Twelve s and d bosons between the U(5) and SU(3) limits: the lowest L = 6 level

In the interacting boson model of a nucleus, twelve bosons occupy one s and five d states. With n_d the number of d bosons, d̃_m = (−1)^m d_(−m) and T_k = [d† × d̃] coupled to rank k,
H = 40 n_d − Q·Q − T₄·T₄, Q = d†s + s†d̃ − (√7/2) T₂,
in units of the quadrupole strength. Bound E, the lowest energy with angular momentum L = 6.

Bounds are rounded outwards (lower ones down, upper ones up), and gaps come from the printed numbers. In the pair matrices, diagonal elements are rounded down, and the others away from zero.

Q is a generator of SU(3), and Q·Q = C/2 − 3L(L + 1)/8, with the Casimir C = λ² + μ² + λμ + 3λ + 3μ. Also T₄·T₄ = 18n_d(n_d + 5)/35 − [3τ(τ + 3) + L(L + 1)]/14, with τ the d bosons' seniority. So at L = 6, H = f − 0.5 C, with f = (262/7) n_d − (18/35) n_d² + (3/14) τ(τ + 3) + 18.75, and E is at least the sum of the parts' minima. This L allows τ = 3, 4, 5, 6, 7, … with n_d = τ, τ + 2, …, and f is least at n_d = 3, τ = 3. With C ≤ 24·27 (at λ = 24, μ = 0), E ≥ 18237/140 − 324 ≥ −193.74.

H is also a sum over 66 pairs, once one-body terms are shared among 11 partners. On the pair states (s², d²) of spin 0, (sd, d²) of spin 2 and d² of spin 4, the pair Hamiltonian, rounded so that its lowest eigenvalues can only fall, is [−0.9091, −4.4722; −4.4722, −0.6546], [0.7681, 3.7417; 3.7417, 6.1668] and 5.4168, with lowest eigenvalues ≥ −5.2559, −1.1464 and 5.4168. So E ≥ 66·(−5.2559) ≥ −346.89. Fixing ⟨L·L⟩ = 42 gives −136.34. That optimum is no state, since its unrounded moments give ⟨|d†s − s†d̃|²⟩ ≈ −114 and ⟨T₃·T₃⟩ ≈ −12.

Squares of one-body operators can't be negative, so they can be subtracted from H first, as can any multiple of L·L − 42, which vanishes in this sector. The best choice, rounded, is O₁†·O₁ + 0.783 (L·L − 42), with O₁ = −0.49 d†s + 0.83 s†d̃ + 0.2 (√7/2) T₂. The pair matrices become [−0.6291, −2.6534; −2.6534, 8.1075], [−0.2678, 3.6145; 3.6145, 10.4009] and −1.3811, with lowest eigenvalues ≥ −1.3719, −1.3771 and −1.3811. So E ≥ 66·(−1.3811) ≥ −91.16. Unrounded, the bound is −90.74. Reoptimized, it falls to −112.40 without the squares of rank 2, while any other one kind can be left out to these digits.

The lowest L = 6 states of the three symmetry limits, and diagonalization (243 states), give upper bounds. The relaxations' moments are uncertified.
source | bound on E | ⟨n_d⟩ | ⟨n_d²⟩ | ⟨Q·Q⟩ | ⟨T₄·T₄⟩
U(5) vibrator | ≤ 4.27 | 3.00 | 9.00 | 110.25 | 5.49
O(6) γ-soft rotor | ≤ 1.61 | 5.77 | 36.00 | 202.67 | 26.49
SU(3) rotor | ≤ −34.86 | 7.96 | 65.89 | 308.25 | 44.87
diagonalization | ≤ −73.77 | 5.33 | 30.92 | 265.48 | 21.31
with squares (30 ms) | ≥ −90.74 | 4.22 | 28.19 | 240.52 | 18.90
pairs and L·L (20 ms) | ≥ −136.34 | 3.58 | 42.95 | 248.05 | 31.47
So −90.74 ≤ E ≤ −73.77, with the lower bound from the unrounded squares, which aren't printed. Relative to the quadrupole energy 265.48, the gaps are 45% for the separate Casimirs, 24% for pairs with ⟨L·L⟩ fixed and 6.4% with squares. Those last two fix only the mean of L·L, and mixing 7/100 of the true L = 24 level into the L = 0 one meets that at the energy (7/100)·357.51 + (93/100)·(−117.88) ≈ −84.60, which no positivity condition could exclude.

Two lower bounds and the upper bound, for even L up to 8:
L | Casimirs | with squares | E ≤
0 | −324.00 | −123.44 | −117.88
2 | −283.55 | −118.79 | −110.58
4 | −240.13 | −107.91 | −95.56
6 | −193.74 | −90.74 | −73.77
8 | −144.38 | −67.21 | −45.83
E(2) − E(0) lies between −0.91 and 12.86, so these bounds don't order the two.